A one-dimensional cluster A₄B₂ with contact forces

The real line holds four bosons A of mass 1 and two bosons B of mass 2. H = Σpᵢ²/2mᵢ + Σgᵢⱼδ(xᵢ − xⱼ) over 15 pairs (ħ = 1), where g(AA) = −3, g(AB) = −1 and g(BB) = −2. Is A₄B₂ stable, and where is the bottom E of its spectrum?

Decimal bounds, including those on the margin of stability, are rounded outwards (lower ones down, upper ones up). Percentages come from the printed bounds.

A pair of reduced mass μ has the cusp exp(−κ|x|), with κ = −μg: κ(AA) = 3 × 1/2 = 3/2, κ(AB) = 1 × 2/3 = 2/3 and κ(BB) = 2 × 1 = 2. So A₂ is bound at −½ × 3/2 × 3 = −9/4, AB is bound at −½ × 2/3 × 1 = −1/3 and B₂ is bound at −½ × 2 × 2 = −2.

Hall–Post: the internal kinetic energy is the sum of the pairs' relative ones with weights (mᵢ + mⱼ)/8, and each weight divides that pair's energy. That gives E ≥ −6 × (9/4)/(1/4) − 8 × (1/3)/(3/8) − 2/(1/2) = −586/9 ≥ −65.1112.

Barta: E is at least the least Hψ/ψ of any positive ψ. The product ψ of the 15 cusps cancels every δ, and decays in each gap at the rate a = Σκ of the pairs spanning it. With vᵢ = −∂ᵢ ln ψ/mᵢ, the nine orderings up to reflection have
ordering | a | v | Hψ/ψ = −Σ½mv² | probability
AAAABB | 35/6, 26/3, 17/2, 16/3, 14/3 | −35/6, −17/6, 1/6, 19/6, 1/3, 7/3 | −569/18 | 0.2522
AAABAB | 35/6, 26/3, 17/2, 55/6, 14/3 | −35/6, −17/6, 1/6, −1/3, 9/2, 7/3 | −661/18 | 0.1467
AAABBA | 35/6, 26/3, 17/2, 55/6, 35/6 | −35/6, −17/6, 1/6, −1/3, 5/3, 35/6 | −737/18 | 0.1174
AABAAB | 35/6, 26/3, 32/3, 55/6, 14/3 | −35/6, −17/6, −1, 3/2, 9/2, 7/3 | −697/18 | 0.1169
AABABA | 35/6, 26/3, 32/3, 55/6, 35/6 | −35/6, −17/6, −1, 3/2, 5/3, 35/6 | −773/18 | 0.0935
AABBAA | 35/6, 26/3, 32/3, 26/3, 35/6 | −35/6, −17/6, −1, 1, 17/6, 35/6 | −793/18 | 0.0495
ABAAAB | 35/6, 55/6, 32/3, 55/6, 14/3 | −35/6, −5/3, −3/2, 3/2, 9/2, 7/3 | −677/18 | 0.1105
ABAABA | 35/6, 55/6, 32/3, 55/6, 35/6 | −35/6, −5/3, −3/2, 3/2, 5/3, 35/6 | −251/6 | 0.0442
BAAAAB | 14/3, 55/6, 32/3, 55/6, 14/3 | −7/3, −9/2, −3/2, 3/2, 9/2, 7/3 | −601/18 | 0.0691
The least value, in AABBAA, proves E ≥ −793/18 ≥ −44.0556. The probabilities go as 1/Πa, halved for AABBAA, ABAABA and BAAAAB with no separate mirror image, and averaging with their unrounded values gives E ≤ −37.2014.

The v need not be a gradient. Squaring ∂ᵢ + mᵢvᵢ proves E ≥ −max Σ½mv² whenever the separation speeds of two neighbours, before and after their exchange, add up to at least −2g: 6 for AA, 2 for AB and 4 for BB. The optimum rounds to this, with v reversed and negated in mirror images.
ordering | v | Σ½mv²
AAAABB | −6.32, −3.32, −0.32, 2.68, 0.82, 2.82 | 37.7496
AAABAB | −6.06, −3.06, −0.06, −0.02, 3.84, 2.7 | 37.7086
AAABBA | −5.87, −2.87, 0.13, −0.1, 1.9, 5.04 | 37.67615
AABAAB | −5.82, −2.82, −0.92, 1.04, 4.04, 2.69 | 37.6965
AABABA | −5.62, −2.62, −0.95, 1.28, 1.83, 5.18 | 37.7112
AABBAA | −5.45, −2.45, −1, 1, 2.45, 5.45 | 37.705
ABAAAB | −5.58, −1.84, −1.74, 1.26, 4.26, 2.72 | 37.7336
ABAABA | −5.37, −1.83, −1.5, 1.5, 1.83, 5.37 | 37.7847
BAAAAB | −2.76, −4.5, −1.5, 1.5, 4.5, 2.76 | 37.7352
In AAAABB, for instance, AA has 2 × 3 = 6, AB has −1.86 + 3.86 = 2 with AAABAB and BB has 2 × 2 = 4. Hence E ≥ −37.7847.

For an upper bound, let the rate in a gap depend freely on the two groups that it separates: a = 5.7 for A–A₃B₂, 5.3 for B–A₄B, 8.8 for A₂–A₂B₂, 9.4 for AB–A₃B, 6.5 for B₂–A₄, 9 for A₃–AB₂ and 10.7 for A₂B–A₂B.
ordering | probability, rounded to sum to 1 | v | Σ½mv² | contacts Σga
AAAABB | 0.2068 | −5.7, −3.1, −0.2, 2.5, 0.6, 2.65 | 31.58 | −17.1 − 26.4 − 27 − 6.5 − 10.6 = −87.6
AAABAB | 0.1430 | −5.7, −3.1, −0.2, −0.2, 4.1, 2.65 | 36.54 | −17.1 − 26.4 − 9 − 9.4 − 5.3 = −67.2
AAABBA | 0.1330 | −5.7, −3.1, −0.2, −0.2, 1.85, 5.7 | 40.78 | −17.1 − 26.4 − 9 − 18.8 − 5.7 = −77
AABAAB | 0.1203 | −5.7, −3.1, −0.95, 1.3, 4.1, 2.65 | 38.23 | −17.1 − 8.8 − 10.7 − 28.2 − 5.3 = −70.1
AABABA | 0.1118 | −5.7, −3.1, −0.95, 1.3, 1.85, 5.7 | 42.47 | −17.1 − 8.8 − 10.7 − 9.4 − 5.7 = −51.7
AABBAA | 0.0597 | −5.7, −3.1, −0.95, 0.95, 3.1, 5.7 | 43.91 | −17.1 − 8.8 − 21.4 − 8.8 − 17.1 = −73.2
ABAAAB | 0.1126 | −5.7, −1.85, −1.3, 1.3, 4.1, 2.65 | 36.79 | −5.7 − 9.4 − 32.1 − 28.2 − 5.3 = −80.7
ABAABA | 0.0523 | −5.7, −1.85, −1.3, 1.3, 1.85, 5.7 | 41.03 | −5.7 − 9.4 − 32.1 − 9.4 − 5.7 = −62.3
BAAAAB | 0.0605 | −2.65, −4.1, −1.3, 1.3, 4.1, 2.65 | 32.55 | −5.3 − 28.2 − 32.1 − 28.2 − 5.3 = −99.1
The unrounded entries give E ≤ −37.4872, and sums of 3, 8 and 24 such functions, which lack in–out correlation between identical particles, give −37.5084, −37.5436 and −37.5591 (1.2 s).

Against E ≤ −37.5591, relative gaps are 73% for Hall–Post, 17% for Barta and 0.42% for the unrounded v, whose bound is −37.7183 (30 ms). Uncertified, the optimum's multipliers (and the trial state) give probability 0.174 (0.196) to AAAABB, 0.137 (0.143) to AAABAB and 0.147 (0.136) to AAABBA, the trial state's three likeliest orderings, while ⟨δ⟩ is 2.79 (2.78) for AA, 2.40 (2.39) for AB and 2.97 (2.96) for BB.

The same bound on the fragments gives thresholds of at least −27.6786 for B + A₄B, −49/2 for B₂ + A₄, at least −18.8742 for A + A₃B₂, at least −12.2518 for AB + A₃B, at least −12.2034 for A₃ + AB₂, at least −10.3569 for A₂ + A₂B₂ and at least −7.1078 for A₂B + A₂B. So A₄B₂ is stable, by at least 9.8805, or about 26% of |E|.